Testing the pair occupations of four fermion modes

Let pᵢ = ⟨nᵢ⟩ and pᵢⱼ = ⟨nᵢnⱼ⟩, in percent. Does any state, with any mixture of particle numbers, have these values?
  (a) p₁ = 25, p₂ = 55, p₃ = 30, p₄ = 40, p₁₂ = 10, p₁₃ = 0, p₁₄ = 0, p₂₃ = 15, p₂₄ = 15, p₃₄ = 5
  (b) p₁ = 48, p₂ = 56, p₃ = 40, p₄ = 46, p₁₂ = 28, p₁₃ = 14, p₁₄ = 24, p₂₃ = 18, p₂₄ = 14, p₃₄ = 8
  (c) p₁ = 60, p₂ = 70, p₃ = 58, p₄ = 62, p₁₂ = 38, p₁₃ = 26, p₁₄ = 34, p₂₃ = 28, p₂₄ = 34, p₃₄ = 34
  (d) p₁ = 46, p₂ = 60, p₃ = 52, p₄ = 50, p₁₂ = 22, p₁₃ = 12, p₁₄ = 22, p₂₃ = 24, p₂₄ = 34, p₃₄ = 28

(a) A two-body density matrix must obey the N-representability conditions D, G and Q. Their diagonal parts say that a pair's four outcomes have nonnegative probabilities, pᵢⱼ, pᵢ − pᵢⱼ, pⱼ − pᵢⱼ and 100 − pᵢ − pⱼ + pᵢⱼ:
modes | both | first only | second only | neither
1 2 | 10 | 15 | 45 | 30
1 3 | 0 | 25 | 30 | 45
1 4 | 0 | 25 | 40 | 35
2 3 | 15 | 40 | 15 | 30
2 4 | 15 | 40 | 25 | 20
3 4 | 5 | 25 | 35 | 35
For three modes, the unknown ⟨nᵢnⱼnₖ⟩ cancels between opposite outcomes. All three agree with probability 100 − pᵢ − pⱼ − pₖ + pᵢⱼ + pᵢₖ + pⱼₖ (the T1 condition), and i alone differs with pᵢ − pᵢⱼ − pᵢₖ + pⱼₖ (T2):
modes | agree | each alone differs
1 2 3 | 15 | 30, 30, 25
1 2 4 | 5 | 30, 30, 35
1 3 4 | 10 | 30, 25, 35
2 3 4 | 10 | 30, 25, 35

All pass. But X = n₁ + n₂ + n₃ + n₄ − 1 is a whole number, so X(X − 1)/2 ≥ 0. As n² = n, its mean in percent would be
  100 − p₁ − p₂ − p₃ − p₄ + p₁₂ + p₁₃ + p₁₄ + p₂₃ + p₂₄ + p₃₄ = 100 − 25 − 55 − 30 − 40 + 10 + 15 + 15 + 5 = −5,
so no state has these values.

(b) For pairs:
modes | both | first only | second only | neither
1 2 | 28 | 20 | 28 | 24
1 3 | 14 | 34 | 26 | 26
1 4 | 24 | 24 | 22 | 30
2 3 | 18 | 38 | 22 | 22
2 4 | 14 | 42 | 32 | 12
3 4 | 8 | 32 | 38 | 22
For triples:
modes | agree | each alone differs
1 2 3 | 16 | 24, 24, 36
1 2 4 | 16 | 10, 38, 36
1 3 4 | 12 | 18, 42, 28
2 3 4 | −2 | 32, 28, 42

The negative entry for modes 2, 3 and 4 rules them out. In another form, X = n₂ + n₃ + n₄ − 1 is a whole number, so X(X − 1)/2 ≥ 0. Its mean in percent would be
  100 − p₂ − p₃ − p₄ + p₂₃ + p₂₄ + p₃₄ = 100 − 56 − 40 − 46 + 18 + 14 + 8 = −2,
so no state has these values.

(c) For pairs:
modes | both | first only | second only | neither
1 2 | 38 | 22 | 32 | 8
1 3 | 26 | 34 | 32 | 8
1 4 | 34 | 26 | 28 | 12
2 3 | 28 | 42 | 30 | 0
2 4 | 34 | 36 | 28 | 2
3 4 | 34 | 24 | 28 | 14
For triples:
modes | agree | each alone differs
1 2 3 | 4 | 24, 30, 42
1 2 4 | 14 | 22, 32, 32
1 3 4 | 14 | 34, 32, 20
2 3 4 | 6 | 42, 30, 22

All pass. But X = n₁ + n₂ + n₃ + n₄ − 2 is a whole number, so X(X − 1)/2 ≥ 0. Its mean in percent would be
  300 − 2p₁ − 2p₂ − 2p₃ − 2p₄ + p₁₂ + p₁₃ + p₁₄ + p₂₃ + p₂₄ + p₃₄ = 300 − 120 − 140 − 116 − 124 + 38 + 26 + 34 + 28 + 34 + 34 = −6,
so no state has these values.

(d) For pairs:
modes | both | first only | second only | neither
1 2 | 22 | 24 | 38 | 16
1 3 | 12 | 34 | 40 | 14
1 4 | 22 | 24 | 28 | 26
2 3 | 24 | 36 | 28 | 12
2 4 | 34 | 26 | 16 | 24
3 4 | 28 | 24 | 22 | 26
For triples:
modes | agree | each alone differs
1 2 3 | 0 | 36, 26, 38
1 2 4 | 22 | 36, 26, 16
1 3 4 | 14 | 40, 34, 12
2 3 4 | 24 | 30, 34, 12

All pass, and a mixture of occupations has these values: 16% 0011, 14% 0100, 12% 0110, 12% 0111, 12% 1000, 12% 1010, 22% 1101.